What an optimal T2′ certificate looks like

Example 1: the molecule C₃H₅NS (SMILES C=C(N)C=S), in the valence orbitals of 6-31G

The molecule C₃H₅NS (SMILES C=C(N)C=S, with its heavy atoms numbered from the left). Its nuclei are fixed at these points, in Å:
C1 −0.029 −0.723 −2.083
C2 0.01 −0.023 −0.927
N 0.076 1.341 −0.866
C4 0.034 −0.735 0.328
S −0.018 −0.017 1.79
H6 −0.019 −1.796 −2.084
H7 −0.064 −0.229 −3.038
H8 −0.124 1.746 0.037
H9 −0.207 1.868 −1.673
H10 0.072 −1.817 0.272
We keep 28 electrons in 25 localized RHF/6-31G valence orbitals, freeze 18 core electrons and leave out everything beyond the span of the intrinsic atomic orbitals (built on a minimal ANO-RCC basis). Filled in Hartree–Fock: 1 = σ(C1–C2), 2 = π(C1–C2), 3 = σ(C1–H6), 4 = σ(C1–H7), 5 = σ(C2–N), 6 = σ(C2–C4), 7 = p(N), 8 = σ(N–H8), 9 = σ(N–H9), 10 = σ(C4–S), 11 = π(C4–S), 12 = σ(C4–H10), 13 = s(S), 14 = p(S). Empty: 15 = σ*(C1–C2), 16 = π*(C1–C2), 17 = σ*(C1–H6), 18 = σ*(C1–H7), 19 = σ*(C2–N), 20 = σ*(C2–C4), 21 = σ*(N–H8), 22 = σ*(N–H9), 23 = σ*(C4–S), 24 = π*(C4–S), 25 = σ*(C4–H10).

H is the Hamiltonian in these orbitals, defined by its integrals rounded to doubles, and E₀ is its lowest singlet energy, in this finite basis and not the continuum. Energies are in millihartree, measured from the Hartree–Fock energy, rounded to −568.33274 hartree. Hartree–Fock means the solution that our iterations reach, which need not be the lowest. Bounds are proved, rounding errors included, and other numbers are only computed. The bounds are rounded outwards, and the windows between them come from the printed numbers. A solve can stop short of its optimum, usually by under 0.1 millihartree, so two solves of the same program can differ slightly.

A lower bound L comes from a semidefinite program that writes H − L as a sum of squares, plus terms that vanish at this electron number and spin. The P, Q and G conditions supply the squares O†O in which O is a sum of terms a_p a_q (P), of terms a†_p a†_q (Q), or of terms a†_p a_q and a constant (G). The T2′ condition supplies (C + u)†(C + u) + (C + v)(C + v)†, whose three-body parts cancel. Here C is a sum of cubic terms a†_p a_q a_r, and u and v are sums of single annihilators. We use the doublet part of T2′, in which C has spin ½ and is a sum of terms E_pq a_r, where E_pq = a†_p↑ a_q↑ + a†_p↓ a_q↓. The dual program minimizes the energy over one- and two-electron density matrices that give the vanishing terms a zero mean and no allowed square a negative one. No real state need have these relaxed density matrices. A square's mean is a quadratic form in its coefficients, so each condition says that this form's matrix has no negative eigenvalue. To write it, we normal-order the terms with respect to Hartree–Fock, and count distinct products of spin-orbital operators as orthonormal.

An upper bound comes from a trial state, for which we try two or more choices of orbitals and starting point, suggested by a rough solve with T2′, and keep the most promising. Apart from the bound, we compute the state's second-order perturbation correction, from a random sample of its terms if there are too many to sum. After the rough solve, each solve starts near the trial state's density matrices or from an earlier solution, so a relaxed value that hardly affects the lower bound can stay too close to the trial state's.

A selected-CI trial state of about 1 million determinants in localized orbitals gives E₀ ≤ −296.2, and second-order perturbation theory would lower its energy by 2.0. P, Q and G give E₀ ≥ −412.4, so the window between the bounds is 116.2 wide. Adding T2′ gives E₀ ≥ −302.0, a window of 5.8.

Where the energy is. The pair energy of two occupied orbitals is the mean of the terms of H that move an electron from each into the empty orbitals.
pair (a selection) | in the trial state | relaxed, with P, Q and G | relaxed, with T2′ too
1,2: σ(C1–C2), π(C1–C2) | −15.8 | −20.1 | −16.0
2,2: π(C1–C2), π(C1–C2) | −19.5 | −22.4 | −19.6
3,3: σ(C1–H6), σ(C1–H6) | −14.5 | −18.8 | −14.6
4,4: σ(C1–H7), σ(C1–H7) | −14.5 | −18.8 | −14.7
9,9: σ(N–H9), σ(N–H9) | −15.1 | −18.5 | −15.2
10,11: σ(C4–S), π(C4–S) | −16.7 | −18.6 | −17.1
11,11: π(C4–S), π(C4–S) | −18.7 | −19.7 | −18.7
12,12: σ(C4–H10), σ(C4–H10) | −14.8 | −19.5 | −15.0

Where the slack is. The certificate isn't unique, since a conserved quantity such as N̂ times an annihilator can be moved between C and u and v. We move all of those out of C, which makes its coefficients traceless. A block's weight is the sum of its squared coefficients, its rank counts its orthogonal squares that weigh over 1 millihartree, and its slack is the mean of its squares in the trial state. The slacks add up to the window, apart from rounding. A spin multiplet of squares counts once in the rank, and in full in the weight. With T2′, the ranks can depend on how many squares our solver starts with, and need not be what the optimum requires. With P, Q and G alone:
block | rank | weight | slack
singlet P | 41 | 1500 | 4.82
triplet P | 13 | 2500 | 4.36
singlet Q | 83 | 5300 | 11.68
triplet Q | 37 | 4200 | 6.43
singlet G | 157 | 26000 | 68.89
triplet G | 84 | 8700 | 19.96
With T2′:
block | rank | weight | slack
singlet P | 7 | 590 | 0.06
triplet P | 0 | under 1 | 0.00
singlet Q | 23 | 2500 | 0.15
triplet Q | 4 | 160 | 0.01
singlet G | 13 | 2400 | 0.83
triplet G | 7 | 120 | 0.00
T2′ | 25 | 25000 | 4.69

Dressed annihilators. The Hartree–Fock state is annihilated by a_s if s is empty and by a†_s if s is filled. So call a_s the leading term of s, in u if s is empty and in v if it is filled. Let Z be the Gram matrix of the T2′ squares' coefficients, shared equally between the two spins, and let W be its block on the leading terms. Column s of Z W⁻¹ defines a square τ_s with the coefficient 1 on the leading term of s and 0 on the other leading terms. With no repulsion, W could be f − μ on the empty orbitals and μ − f on the filled ones, for the Fock matrix f and a Fermi level μ. The table compares them. It then gives, in thousandths, the trial state's mean of the leading term's square alone (n_s or 1 − n_s, for one spin), its mean of τ_s, and the mean of τ_s at the relaxed density matrices of P, Q and G, where a negative value is a violation. We start the solver with each W_ss near |f_ss − μ|. We stop it once the bound has settled, so a W_ss that hardly affects the bound can still be well off its optimal value.
orbital | f_ss | W_ss | leading term alone | τ_s | τ_s, relaxed
1 σ(C1–C2) | −878 | 498 | 10.2 | 0.25 | −7.4
2 π(C1–C2) | −422 | 134 | 39.6 | 1.82 | −18.4
3 σ(C1–H6) | −702 | 378 | 10.8 | 0.16 | −5.2
4 σ(C1–H7) | −699 | 377 | 10.8 | 0.16 | −5.1
5 σ(C2–N) | −931 | 553 | 10.8 | 0.24 | −5.8
6 σ(C2–C4) | −849 | 471 | 11.5 | 0.31 | −9.8
7 p(N) | −449 | 118 | 9.0 | 1.55 | −9.5
8 σ(N–H8) | −830 | 485 | 10.3 | 0.15 | −3.3
9 σ(N–H9) | −837 | 491 | 10.5 | 0.15 | −3.3
10 σ(C4–S) | −848 | 494 | 12.7 | 0.22 | −3.6
11 π(C4–S) | −404 | 137 | 46.2 | 0.80 | −8.4
12 σ(C4–H10) | −740 | 407 | 11.5 | 0.19 | −5.9
13 s(S) | −718 | 403 | 3.0 | 0.13 | −1.0
14 p(S) | −371 | 79 | 1.9 | 0.28 | 1.7
15 σ*(C1–C2) | 846 | 711 | 10.1 | 0.19 | −7.0
16 π*(C1–C2) | 257 | 206 | 45.2 | 1.11 | −17.7
17 σ*(C1–H6) | 652 | 565 | 10.5 | 0.14 | −4.7
18 σ*(C1–H7) | 651 | 564 | 10.6 | 0.13 | −4.7
19 σ*(C2–N) | 731 | 593 | 11.6 | 0.24 | −9.2
20 σ*(C2–C4) | 694 | 575 | 11.8 | 0.28 | −10.2
21 σ*(N–H8) | 619 | 519 | 10.8 | 0.20 | −6.8
22 σ*(N–H9) | 605 | 496 | 10.7 | 0.16 | −4.8
23 σ*(C4–S) | 452 | 370 | 15.5 | 0.32 | −6.8
24 π*(C4–S) | 117 | 92 | 50.6 | 2.17 | −10.7
25 σ*(C4–H10) | 602 | 530 | 11.3 | 0.17 | −5.7

Off the diagonal:
orbitals (a selection) | f_st | W_st
10,13 (occupied) | −209 | 181
5,8 (occupied) | −164 | 141
5,9 (occupied) | −158 | 136
8,9 (occupied) | −150 | 137
16,24 (empty) | 105 | 79
17,20 (empty) | −81 | −71
18,19 (empty) | −81 | −71
17,19 (empty) | 78 | 70

Double excitations. If the state has the amplitude t on the excitation i↑ j↓ → a↑ b↓, then to first order τ_a needs the term −t E_bj a_i and τ_i the term t E_jb a_a, in order to vanish on it. First-order perturbation theory with the diagonal of f gives t = −(ai|bj)/Δ, where Δ = f_aa + f_bb − f_ii − f_jj. The trial state's counterpart is ⟨a†_a↑ a†_b↓ a_j↓ a_i↑⟩.
i,j → a,b (a selection) | (ai|bj) | Δ | first-order t | trial state | coefficient in τ_a | in τ_i
1,1 → 15,15: σ(C1–C2), σ(C1–C2) → σ*(C1–C2), σ*(C1–C2) | 148 | 3448 | −0.043 | −0.055 | 0.052 | −0.053
1,2 → 15,16: σ(C1–C2), π(C1–C2) → σ*(C1–C2), π*(C1–C2) | 103 | 2403 | −0.043 | −0.047 | 0.050 | −0.051
2,2 → 16,16: π(C1–C2), π(C1–C2) → π*(C1–C2), π*(C1–C2) | 124 | 1358 | −0.091 | −0.140 | 0.138 | −0.139
2,2 → 16,24: π(C1–C2), π(C1–C2) → π*(C1–C2), π*(C4–S) | −7 | 1218 | 0.006 | 0.032 | −0.032 | 0.062
3,3 → 17,17: σ(C1–H6), σ(C1–H6) → σ*(C1–H6), σ*(C1–H6) | 158 | 2708 | −0.058 | −0.086 | 0.074 | −0.069
4,4 → 18,18: σ(C1–H7), σ(C1–H7) → σ*(C1–H7), σ*(C1–H7) | 159 | 2700 | −0.059 | −0.087 | 0.074 | −0.069
5,5 → 19,19: σ(C2–N), σ(C2–N) → σ*(C2–N), σ*(C2–N) | 170 | 3324 | −0.051 | −0.068 | 0.058 | −0.070
6,6 → 20,20: σ(C2–C4), σ(C2–C4) → σ*(C2–C4), σ*(C2–C4) | 153 | 3086 | −0.050 | −0.067 | 0.062 | −0.064
7,5 → 16,19: p(N), σ(C2–N) → π*(C1–C2), σ*(C2–N) | −58 | 2368 | 0.024 | 0.030 | −0.030 | 0.036
7,7 → 16,16: p(N), p(N) → π*(C1–C2), π*(C1–C2) | 41 | 1412 | −0.029 | −0.034 | 0.032 | −0.052
8,8 → 21,21: σ(N–H8), σ(N–H8) → σ*(N–H8), σ*(N–H8) | 170 | 2898 | −0.059 | −0.084 | 0.070 | −0.079
9,9 → 22,22: σ(N–H9), σ(N–H9) → σ*(N–H9), σ*(N–H9) | 171 | 2884 | −0.059 | −0.085 | 0.073 | −0.080
10,10 → 23,23: σ(C4–S), σ(C4–S) → σ*(C4–S), σ*(C4–S) | 128 | 2600 | −0.049 | −0.064 | 0.054 | −0.068
10,11 → 23,24: σ(C4–S), π(C4–S) → σ*(C4–S), π*(C4–S) | 91 | 1821 | −0.050 | −0.058 | 0.050 | −0.069
11,2 → 16,24: π(C4–S), π(C1–C2) → π*(C1–C2), π*(C4–S) | 12 | 1200 | −0.010 | −0.034 | 0.032 | −0.038
11,11 → 16,24: π(C4–S), π(C4–S) → π*(C1–C2), π*(C4–S) | −10 | 1182 | 0.008 | 0.033 | −0.005 | 0.041
11,11 → 24,24: π(C4–S), π(C4–S) → π*(C4–S), π*(C4–S) | 110 | 1042 | −0.106 | −0.160 | 0.094 | −0.171
12,12 → 25,25: σ(C4–H10), σ(C4–H10) → σ*(C4–H10), σ*(C4–H10) | 159 | 2684 | −0.059 | −0.087 | 0.073 | −0.071

Other terms. These are the largest coefficients of E_pq a_r in some of the τ_s. Before each we give the integral (sr|pq), to which its product with a†_s contributes.

τ_2, led by π(C1–C2):
p,q,r | (sr|pq) | coefficient
4,4,16: σ(C1–H7), σ(C1–H7), π*(C1–C2) | 102 | −0.26
3,3,16: σ(C1–H6), σ(C1–H6), π*(C1–C2) | 102 | −0.25
18,18,16: σ*(C1–H7), σ*(C1–H7), π*(C1–C2) | 99 | −0.25
13,13,24: s(S), s(S), π*(C4–S) | 34 | −0.24
17,17,16: σ*(C1–H6), σ*(C1–H6), π*(C1–C2) | 98 | −0.24
10,10,24: σ(C4–S), σ(C4–S), π*(C4–S) | 62 | −0.23
23,23,24: σ*(C4–S), σ*(C4–S), π*(C4–S) | 57 | −0.23
4,4,24: σ(C1–H7), σ(C1–H7), π*(C4–S) | −55 | 0.21

τ_16, led by π*(C1–C2):
p,q,r | (sr|pq) | coefficient
4,4,2: σ(C1–H7), σ(C1–H7), π(C1–C2) | 102 | 0.23
3,3,2: σ(C1–H6), σ(C1–H6), π(C1–C2) | 102 | 0.23
18,18,2: σ*(C1–H7), σ*(C1–H7), π(C1–C2) | 99 | 0.22
17,17,2: σ*(C1–H6), σ*(C1–H6), π(C1–C2) | 98 | 0.21
9,9,7: σ(N–H9), σ(N–H9), p(N) | 83 | 0.19
8,8,7: σ(N–H8), σ(N–H8), p(N) | 85 | 0.18
22,22,7: σ*(N–H9), σ*(N–H9), p(N) | 75 | 0.16
21,21,7: σ*(N–H8), σ*(N–H8), p(N) | 75 | 0.16

τ_20, led by σ*(C2–C4):
p,q,r | (sr|pq) | coefficient
10,10,6: σ(C4–S), σ(C4–S), σ(C2–C4) | −93 | −0.07
12,12,6: σ(C4–H10), σ(C4–H10), σ(C2–C4) | −94 | −0.07
23,23,6: σ*(C4–S), σ*(C4–S), σ(C2–C4) | −87 | −0.07
25,25,6: σ*(C4–H10), σ*(C4–H10), σ(C2–C4) | −96 | −0.06
6,6,20: σ(C2–C4), σ(C2–C4), σ*(C2–C4) | 660 | 0.06
24,24,6: π*(C4–S), π*(C4–S), σ(C2–C4) | −80 | −0.06
20,6,6: σ*(C2–C4), σ(C2–C4), σ(C2–C4) | 153 | 0.06
19,19,6: σ*(C2–N), σ*(C2–N), σ(C2–C4) | 108 | 0.06

How the squares rebuild H. The term a†_s↑ a†_p↓ a_q↓ a_r↑ has the coefficient (sr|pq) in H. The T2′ squares supply it through products of a cubic term with a single operator from u or v, which can carry any of the four indices, and through products of two cubic terms. Up to rounding, the parts in each row add up to the integral.
integral (a selection) | value | single s | single r | single p | single q | two cubic terms | P | Q and G
(1,2|1,2) | 57 | 11 | 2 | 11 | 2 | 5 | 0 | 26
(1,2|15,16) | 43 | 13 | 3 | 14 | 8 | 4 | 0 | 0
(1,15|16,24) | −33 | −10 | −12 | −1 | −1 | 0 | 0 | −10
(2,16|24,16) | −37 | −4 | −15 | 4 | −11 | −3 | 0 | −7
(5,19|5,19) | 170 | 36 | 34 | 36 | 34 | −9 | 3 | 36
(9,22|9,22) | 171 | 37 | 36 | 37 | 36 | −13 | 7 | 31
(10,11|23,24) | 31 | 7 | 1 | 13 | 5 | 5 | 0 | 1
(11,13|24,13) | −45 | 1 | −12 | −5 | −10 | −2 | 0 | −18
(13,14|13,14) | 89 | 3 | 2 | 3 | 2 | 1 | 0 | 78
(15,16|15,16) | 39 | 8 | 3 | 8 | 3 | 2 | 15 | 1

Example 2: ethenethiol with its C2–S bond stretched to 4.50 Å, in the valence orbitals of 6-31G

The definitions and methods carry over from above, with every symbol now referring to this example.

Ethenethiol (C₂H₄S, SMILES C=CS, with its heavy atoms numbered from the left), with its C2–S bond stretched from 1.75 to 4.50 Å. Its nuclei are fixed at these points, in Å:
C1 −0.178 −3.034 0
C2 −0.96 −1.969 0
S 0.427 2.312 0
H4 0.897 −2.959 0
H5 −0.595 −4.026 0
H6 −2.037 −2.031 0
H7 1.733 2.046 0
We keep 18 electrons in 16 localized RHF/6-31G valence orbitals, freeze 14 core electrons and leave out everything beyond the span of the intrinsic atomic orbitals (built on a minimal ANO-RCC basis). Filled in Hartree–Fock: 1 = σ(C1–C2), 2 = π(C1–C2), 3 = σ(C1–H4), 4 = σ(C1–H5), 5 = σ(C2–S), 6 = σ(C2–H6), 7 = s(S), 8 = p(S), 9 = σ(S–H7). Empty: 10 = σ*(C1–C2), 11 = π*(C1–C2), 12 = σ*(C1–H4), 13 = σ*(C1–H5), 14 = σ*(C2–S), 15 = σ*(C2–H6), 16 = σ*(S–H7).

Energies are in millihartree, measured from the Hartree–Fock energy, rounded to −475.23179 hartree.

A selected-CI trial state of about 1 million determinants in atom-centred orbitals gives E₀ ≤ −294.4, and second-order perturbation theory would lower its energy by less than 0.01. P, Q and G give E₀ ≥ −346.2, so the window between the bounds is 51.8 wide. Adding T2′ gives E₀ ≥ −296.4, a window of 2.0.

Where the energy is.
pair (a selection) | in the trial state | relaxed, with P, Q and G | relaxed, with T2′ too
1,1: σ(C1–C2), σ(C1–C2) | −8.4 | −13.0 | −8.5
1,2: σ(C1–C2), π(C1–C2) | −16.6 | −20.6 | −16.8
2,2: π(C1–C2), π(C1–C2) | −25.6 | −26.4 | −25.8
2,3: π(C1–C2), σ(C1–H4) | −4.0 | −6.9 | −4.2
2,4: π(C1–C2), σ(C1–H5) | −4.5 | −8.0 | −4.7
2,6: π(C1–C2), σ(C2–H6) | −3.7 | −6.0 | −3.8
3,3: σ(C1–H4), σ(C1–H4) | −14.3 | −18.5 | −14.4
4,4: σ(C1–H5), σ(C1–H5) | −13.5 | −18.2 | −13.6
5,5: σ(C2–S), σ(C2–S) | −65.8 | −65.1 | −65.2
6,6: σ(C2–H6), σ(C2–H6) | −13.6 | −18.0 | −13.8
9,9: σ(S–H7), σ(S–H7) | −15.0 | −15.0 | −15.0

Where the slack is. With P, Q and G alone:
block | rank | weight | slack
singlet P | 20 | 1200 | 3.63
triplet P | 7 | 2200 | 3.89
singlet Q | 35 | 3900 | 5.52
triplet Q | 12 | 1900 | 0.98
singlet G | 58 | 12000 | 26.77
triplet G | 31 | 5600 | 10.96
With T2′:
block | rank | weight | slack
singlet P | 5 | 460 | 0.02
triplet P | 0 | under 1 | 0.00
singlet Q | 13 | 1900 | 0.15
triplet Q | 1 | 370 | 0.03
singlet G | 7 | 1600 | 0.31
triplet G | 3 | 390 | 0.00
T2′ | 19 | 14000 | 1.46

Dressed annihilators. Here W is nearly singular, so in forming the τ_s we don't count the leading terms of 5 and 8.
orbital | f_ss | W_ss | leading term alone | τ_s | τ_s, relaxed
1 σ(C1–C2) | −982 | 480 | 10.4 | 0.13 | −5.7
2 π(C1–C2) | −466 | 71 | 51.1 | 0.65 | −2.7
3 σ(C1–H4) | −751 | 326 | 12.0 | 0.20 | −6.2
4 σ(C1–H5) | −777 | 352 | 12.4 | 0.24 | −7.7
5 σ(C2–S) | −261 | 11 | 417.3 | – | –
6 σ(C2–H6) | −806 | 340 | 15.3 | 0.17 | −6.7
7 s(S) | −694 | 281 | 2.5 | 0.04 | −0.1
8 p(S) | −323 | 0 | 0.2 | – | –
9 σ(S–H7) | −654 | 284 | 13.5 | 0.05 | −1.0
10 σ*(C1–C2) | 777 | 742 | 19.8 | 0.15 | −5.7
11 π*(C1–C2) | 160 | 211 | 51.9 | 0.52 | −15.5
12 σ*(C1–H4) | 582 | 590 | 17.0 | 0.12 | −4.8
13 σ*(C1–H5) | 570 | 584 | 22.3 | 0.15 | −5.4
14 σ*(C2–S) | 12 | 95 | 372.6 | 2.72 | −10.8
15 σ*(C2–H6) | 523 | 532 | 35.5 | 0.23 | −4.5
16 σ*(S–H7) | 409 | 196 | 15.6 | 0.08 | −1.7

Off the diagonal:
orbitals (a selection) | f_st | W_st
7,9 (occupied) | −207 | 192
1,6 (occupied) | −130 | 110
1,4 (occupied) | −114 | 105
1,3 (occupied) | −104 | 97
14,15 (empty) | −169 | −125
13,14 (empty) | 143 | 115
12,14 (empty) | −120 | −98
10,14 (empty) | 118 | 95

Double excitations.
i,j → a,b (a selection) | (ai|bj) | Δ | first-order t | trial state | coefficient in τ_a | in τ_i
1,1 → 10,10: σ(C1–C2), σ(C1–C2) → σ*(C1–C2), σ*(C1–C2) | 143 | 3518 | −0.041 | −0.052 | 0.051 | −0.049
1,2 → 10,11: σ(C1–C2), π(C1–C2) → σ*(C1–C2), π*(C1–C2) | 109 | 2385 | −0.046 | −0.050 | 0.052 | −0.052
2,1 → 10,11: π(C1–C2), σ(C1–C2) → σ*(C1–C2), π*(C1–C2) | 27 | 2385 | −0.011 | −0.025 | 0.014 | −0.026
2,2 → 11,11: π(C1–C2), π(C1–C2) → π*(C1–C2), π*(C1–C2) | 144 | 1252 | −0.115 | −0.173 | 0.141 | −0.149
2,5 → 11,14: π(C1–C2), σ(C2–S) → π*(C1–C2), σ*(C2–S) | −45 | 899 | 0.050 | 0.032 | −0.058 | 0.065
3,3 → 12,12: σ(C1–H4), σ(C1–H4) → σ*(C1–H4), σ*(C1–H4) | 156 | 2666 | −0.059 | −0.086 | 0.072 | −0.069
5,5 → 10,14: σ(C2–S), σ(C2–S) → σ*(C1–C2), σ*(C2–S) | −20 | 1311 | 0.015 | 0.058 | −0.099 | –
5,5 → 13,14: σ(C2–S), σ(C2–S) → σ*(C1–H5), σ*(C2–S) | −16 | 1104 | 0.014 | 0.065 | −0.108 | –
5,5 → 14,14: σ(C2–S), σ(C2–S) → σ*(C2–S), σ*(C2–S) | 148 | 546 | −0.271 | −0.367 | 0.641 | –
5,5 → 14,15: σ(C2–S), σ(C2–S) → σ*(C2–S), σ*(C2–H6) | 28 | 1057 | −0.026 | −0.092 | 0.209 | –
5,6 → 14,14: σ(C2–S), σ(C2–H6) → σ*(C2–S), σ*(C2–S) | 9 | 1091 | −0.008 | −0.030 | 0.022 | –
6,6 → 15,15: σ(C2–H6), σ(C2–H6) → σ*(C2–H6), σ*(C2–H6) | 154 | 2658 | −0.058 | −0.082 | 0.077 | −0.073
7,7 → 16,16: s(S), s(S) → σ*(S–H7), σ*(S–H7) | 51 | 2206 | −0.023 | −0.029 | 0.033 | −0.053
7,9 → 16,16: s(S), σ(S–H7) → σ*(S–H7), σ*(S–H7) | −19 | 2166 | 0.009 | 0.031 | −0.027 | 0.039
9,9 → 16,16: σ(S–H7), σ(S–H7) → σ*(S–H7), σ*(S–H7) | 141 | 2126 | −0.066 | −0.106 | 0.076 | −0.090

Other terms.

τ_2, led by π(C1–C2):
p,q,r | (sr|pq) | coefficient
6,6,11: σ(C2–H6), σ(C2–H6), π*(C1–C2) | −127 | 0.21
15,15,11: σ*(C2–H6), σ*(C2–H6), π*(C1–C2) | −110 | 0.20
3,3,11: σ(C1–H4), σ(C1–H4), π*(C1–C2) | 112 | −0.18
12,12,11: σ*(C1–H4), σ*(C1–H4), π*(C1–C2) | 109 | −0.17
2,11,11: π(C1–C2), π*(C1–C2), π*(C1–C2) | 144 | −0.15
4,4,11: σ(C1–H5), σ(C1–H5), π*(C1–C2) | 108 | −0.14
13,13,11: σ*(C1–H5), σ*(C1–H5), π*(C1–C2) | 107 | −0.13
14,14,11: σ*(C2–S), σ*(C2–S), π*(C1–C2) | −83 | 0.13

τ_10, led by σ*(C1–C2):
p,q,r | (sr|pq) | coefficient
16,16,5: σ*(S–H7), σ*(S–H7), σ(C2–S) | 17 | 0.26
9,9,5: σ(S–H7), σ(S–H7), σ(C2–S) | 17 | 0.26
7,7,5: s(S), s(S), σ(C2–S) | 22 | 0.25
8,8,5: p(S), p(S), σ(C2–S) | 19 | 0.17
1,1,5: σ(C1–C2), σ(C1–C2), σ(C2–S) | −42 | −0.11
10,10,5: σ*(C1–C2), σ*(C1–C2), σ(C2–S) | −40 | −0.11
9,9,14: σ(S–H7), σ(S–H7), σ*(C2–S) | −14 | −0.10
16,16,14: σ*(S–H7), σ*(S–H7), σ*(C2–S) | −13 | −0.10

How the squares rebuild H.
integral (a selection) | value | single s | single r | single p | single q | two cubic terms | P | Q and G
(1,2|1,2) | 65 | 8 | 1 | 8 | 1 | 6 | 0 | 41
(1,2|10,11) | 48 | 15 | 3 | 11 | 14 | 6 | 0 | 0
(1,14|10,14) | −25 | −20 | 1 | −1 | −3 | −1 | 0 | 0
(2,6|11,15) | −19 | 0 | −3 | −15 | −2 | 1 | 0 | 0
(3,12|3,12) | 156 | 22 | 43 | 22 | 43 | −20 | 11 | 36
(4,13|14,13) | 26 | 2 | 13 | −3 | 8 | −3 | 2 | 5
(5,7|14,7) | −39 | 0 | −15 | −1 | −15 | 4 | 0 | −13
(6,15|6,15) | 154 | 24 | 38 | 24 | 38 | −19 | 14 | 36
(7,8|7,8) | 90 | 22 | 0 | 22 | 0 | −2 | 0 | 48
(7,9|7,16) | 30 | 1 | 0 | 2 | 2 | 26 | 0 | 0
(10,11|10,11) | 42 | 7 | 2 | 7 | 2 | 3 | 19 | 1
(10,14|10,14) | 31 | 11 | 1 | 11 | 1 | 0 | 7 | 0